Is the CCSD density matrix that of any state? Singlet difluorocarbene (CF₂) with C–F at 2.2 Å, (6e, 6o)

The model geometry, chosen for the singlet, is C2v, with these bond lengths in Å: each C–F 1.29. Angle: F1–C–F2 105°. From there C–F1 and C–F2 are set to 2.2 Å, the pieces moving rigidly. H is the Coulomb Hamiltonian of 6 electrons in the 6 natural orbitals of a ¹A₁ CASSCF/STO-3G solution, with 9 inner orbitals (5 a₁, 1 a₂, 3 b₂) kept full. This finite model is defined by its integrals in double precision, and its lower bounds say nothing about the continuum.

Orbitals (C2v labels; main atomic weights):
1 (b₁): nonbonding π; F 2p 100%
2 (b₂): σ(C–F); F 2p 55%, C 2p 44%
3 (a₁): σ(C–F); F 2p 53%, C 2p 47%
4 (a₁): σ*(C–F); C 2p 53%, F 2p 46%
5 (b₂): σ*(C–F); C 2p 55%, F 2p 45%
6 (b₁): C 2pπ

The determinant Φ with occupations |222000⟩ lies at −232.8590 hartree. E is H's lowest singlet eigenvalue, in millihartree (mEh) from there, and −E will be called the correlation energy. Which positivity conditions do the CCSD moments break, and does that take the CCSD energy below E?

Energy bounds are rounded outwards (lower ones down, upper ones up), and the Hartree–Fock, MP2, CCSD and CCSD(T) energies towards E. The bounds' gaps, and the percentages that follow, come from the printed numbers.

⟨H⟩ is linear in the one- and two-electron density matrices (the moments), so its minimum under conditions that every state obeys is a lower bound, here certified in interval arithmetic. The minimizing moments are called the optimum. With annihilators a, occupations n = a†a and their total N, ⟨B†B⟩ ≥ 0 for any linear combination B of monomials aa (D), a†a† (Q) or a†a (G). For aaa (T1) or a†aa (T2), the three-electron terms cancel in ⟨B†B + BB†⟩ ≥ 0. The moments are spin-invariant, and obey the sum rules ⟨X(N − 6)⟩ = ⟨XS_z⟩ = 0 for X = 1 or a†a.

Full CI (55 ¹A₁ functions) gives a state Ψ with the leading weights |222000⟩ 0.520, |211110⟩ 0.190, |220200⟩ 0.113, |202020⟩ 0.089, |200220⟩ 0.063, |202200⟩ 0.012. Ψ proves E ≤ −344.245 and is numerically exact, so a lower bound's gap to that is its own slack. MP2, CCSD (iterated from the CISD amplitudes) and CCSD(T) are floating-point values for the same H, on the restricted Hartree–Fock solution that Φ relaxes to. Its HOMO–LUMO gap is 0.39 hartree. In mEh from Φ, it lies at −6.358, MP2 at −218.500, CCSD at −353.804 and CCSD(T) at −355.705.

The CCSD moments are symmetrized matrix elements between its left (Λ) and right states. They obey the sum rules and give its energy, but since the two states differ, squares need not be positive. Like the optima, they are uncertified. In this selection, n with no arrow counts both spins, and S is an orbital's spin.
rounded mean of | Ψ | CCSD | DQG+T1+T2 | DQG
n₁ | 1.998 | 2.000 | 1.997 | 1.993
n₂ | 1.481 | 1.405 | 1.482 | 1.490
n₃ | 1.433 | 1.308 | 1.436 | 1.439
n₄ | 0.568 | 0.678 | 0.563 | 0.559
n₅ | 0.517 | 0.609 | 0.516 | 0.508
n₆ | 0.002 | 0.000 | 0.007 | 0.011
a†₄↑a†₄↓a₃↓a₃↑ | −0.318 | −0.407 | −0.316 | −0.340
a†₅↑a†₅↓a₂↓a₂↑ | −0.299 | −0.386 | −0.299 | −0.323
a†₄↑a†₄↓a₂↓a₂↑ | −0.106 | 0.040 | −0.105 | −0.110
S₂·S₃ | −0.132 | −0.158 | −0.133 | −0.131
S₂·S₄ | −0.044 | −0.135 | −0.042 | −0.043

An eigenvalue is the least value of a condition's mean square over B with coefficients of norm 1. For the CCSD moments:
condition | eigenvalue | its operator B
D | −0.14 | 0.60 a₄↓a₄↑ − 0.57 a₅↓a₅↑ + 0.41 a₃↓a₃↑ − 0.37 a₂↓a₂↑ + …
Q | −0.14 | 0.62 a†₂↑a†₂↓ − 0.56 a†₃↑a†₃↓ − 0.40 a†₄↑a†₄↓ + 0.38 a†₅↑a†₅↓ + …
G | −0.16 | 0.43 a†₂↑a₄↑ + 0.43 a†₂↓a₄↓ − 0.40 a†₃↑a₅↑ − 0.40 a†₃↓a₅↓ + 0.28 a†₅↑a₃↑ + …
T1 | −0.14 | 0.61 a₆↑a₂↓a₂↑ − 0.56 a₆↑a₃↓a₃↑ − 0.40 a₆↑a₄↓a₄↑ + 0.38 a₆↑a₅↓a₅↑ + …
T2 | −0.20 | 0.43 a†₂↓a₄↓a₄↑ − 0.32 a†₂↓a₅↓a₅↑ − 0.32 n₂↓a₂↑ + 0.29 a†₂↓a₃↓a₃↑ − 0.29 a†₃↑a₅↑a₄↑ + …

CCSD violates D, for example on orbitals 3 [σ(C–F)] and 4 [σ*(C–F)]. Take B₁ = a₃↓a₃↑ and B₂ = a₄↓a₄↑.
rounded mean of | Ψ | CCSD
B₁†B₁ = n₃↑n₃↓ | 0.621 | 0.518
B₂†B₂ = n₄↑n₄↓ | 0.189 | 0.203
B₁†B₂ = a†₃↑a†₃↓a₄↓a₄↑ | −0.318 | −0.407
In the last column the cross term's size exceeds the Cauchy–Schwarz limit √(0.518×0.203) = 0.324. For B = B₁ + B₂, ⟨B†B⟩ = 0.518 + 0.203 − 2×0.407 = −0.093, against 0.174 in Ψ.

CCSD violates Q, for example on orbitals 2 [σ(C–F)] and 5 [σ*(C–F)]. Take B₁ = a†₅↑a†₅↓ and B₂ = a†₂↑a†₂↓.
rounded mean of | Ψ | CCSD
B₁†B₁ = (1−n₅↑)(1−n₅↓) = 1 − n₅↑ − n₅↓ + n₅↑n₅↓ | 0.646 | 0.558
B₂†B₂ = (1−n₂↑)(1−n₂↓) = 1 − n₂↑ − n₂↓ + n₂↑n₂↓ | 0.164 | 0.160
B₁†B₂ = a₅↓a₅↑a†₂↑a†₂↓ = a†₂↑a†₂↓a₅↓a₅↑ | −0.299 | −0.386
In the last column the cross term's size exceeds the Cauchy–Schwarz limit √(0.558×0.160) = 0.299. For B = B₁ + 2B₂, ⟨B†B⟩ = 0.558 + 4×0.160 − 4×0.386 = −0.346, against 0.106 in Ψ.

CCSD violates G, for example on orbitals 2, 3 [σ(C–F)] and 4, 5 [σ*(C–F)]. Take B₁ = a†₅↓a₃↓ and B₂ = a†₂↑a₄↑.
rounded mean of | Ψ | CCSD
B₁†B₁ = n₃↓(1−n₅↓) = n₃↓ − n₃↓n₅↓ | 0.595 | 0.451
B₂†B₂ = (1−n₂↑)n₄↑ = n₄↑ − n₂↑n₄↑ | 0.137 | 0.095
B₁†B₂ = a†₃↓a₅↓a†₂↑a₄↑ = a†₂↑a†₃↓a₅↓a₄↑ | −0.235 | −0.263
In the last column the cross term's size exceeds the Cauchy–Schwarz limit √(0.451×0.095) = 0.207. For B = B₁ + 2B₂, ⟨B†B⟩ = 0.451 + 4×0.095 − 4×0.263 = −0.221, against 0.203 in Ψ.

CCSD violates T1, for example on orbitals 1 [nonbonding π], 3 [σ(C–F)] and 4 [σ*(C–F)]. Take B₁ = a₃↓a₃↑a₁↑ and B₂ = a₄↓a₄↑a₁↑ (braces are anticommutators).
rounded mean of | Ψ | CCSD
{B₁†, B₁} = n₁↑n₃↑n₃↓ + (1−n₁↑)(1−n₃↑)(1−n₃↓) = 1 − n₁↑ − n₃↑ − n₃↓ + n₁↑n₃↑ + n₁↑n₃↓ + n₃↑n₃↓ | 0.621 | 0.518
{B₂†, B₂} = n₁↑n₄↑n₄↓ + (1−n₁↑)(1−n₄↑)(1−n₄↓) | 0.189 | 0.202
{B₁†, B₂} = [n₁↑ + (1−n₁↑)]a†₃↑a†₃↓a₄↓a₄↑ = a†₃↑a†₃↓a₄↓a₄↑ | −0.318 | −0.407
In the last column the cross term's size exceeds the Cauchy–Schwarz limit √(0.518×0.202) = 0.323. For B = B₁ + B₂, ⟨B†B + BB†⟩ = 0.518 + 0.202 − 2×0.407 = −0.094, against 0.174 in Ψ.

CCSD violates T2, for example on orbitals 3 [σ(C–F)], 4 [σ*(C–F)] and 6 [C 2pπ]. Take B₁ = a†₆↓a₃↓a₃↑ and B₂ = a†₆↓a₄↓a₄↑.
rounded mean of | Ψ | CCSD
{B₁†, B₁} = n₃↑n₃↓(1−n₆↓) + (1−n₃↑)(1−n₃↓)n₆↓ = n₆↓ + n₃↑n₃↓ − n₃↑n₆↓ − n₃↓n₆↓ | 0.621 | 0.518
{B₂†, B₂} = n₄↑n₄↓(1−n₆↓) + (1−n₄↑)(1−n₄↓)n₆↓ | 0.189 | 0.202
{B₁†, B₂} = [(1−n₆↓) + n₆↓]a†₃↑a†₃↓a₄↓a₄↑ = a†₃↑a†₃↓a₄↓a₄↑ | −0.318 | −0.407
In the last column the cross term's size exceeds the Cauchy–Schwarz limit √(0.518×0.202) = 0.323. For B = B₁ + B₂, ⟨B†B + BB†⟩ = 0.518 + 0.202 − 2×0.407 = −0.094, against 0.174 in Ψ.

The lower bounds L are:
conditions | L | gap over −E | seconds
DQ | −1298.122 | 277% | 0.02
DQG | −351.571 | 2.1% | 0.05
DQG+T1 | −346.258 | 0.58% | 0.08
DQG+T1+T2 | −344.727 | 0.14% | 0.4
Each comes with an identity ⟨H⟩ − L = a sum of squares, which holds for any moments that obey the sum rules. Split by condition, the certificates found give, in mEh:
certificate | moments | D | Q | G | T1 | T2 | rounding | ⟨H⟩ − L
DQ | Ψ | 587.526 | 366.349 | – | – | – | 0.002 | 953.877
DQ | CCSD | 575.887 | 368.430 | – | – | – | 0.001 | 944.318
DQG | Ψ | 1.314 | 0.215 | 5.796 | – | – | 0.001 | 7.326
DQG | CCSD | −3.756 | −0.835 | 2.357 | – | – | 0.001 | −2.233
DQG+T1 | Ψ | 0.012 | 0.155 | 1.154 | 0.691 | – | 0.001 | 2.013
DQG+T1 | CCSD | −0.405 | −1.756 | −4.140 | −1.245 | – | 0.000 | −7.546
DQG+T1+T2 | Ψ | 0.024 | 0.027 | 0.094 | 0.031 | 0.305 | 0.001 | 0.482
DQG+T1+T2 | CCSD | −0.877 | −1.893 | −0.705 | −0.646 | −4.956 | 0.000 | −9.077

DQG already shows that CCSD is below E, and DQG+T1+T2 puts it at least 9.077 mEh below (about 2.6% of −E). The most negative term of the DQG certificate is from D. DQG already shows that CCSD(T) is below E, and DQG+T1+T2 puts it at least 10.978 mEh below (about 3.2% of −E). MP2 is at least 125.745 mEh above E (about 37% of −E).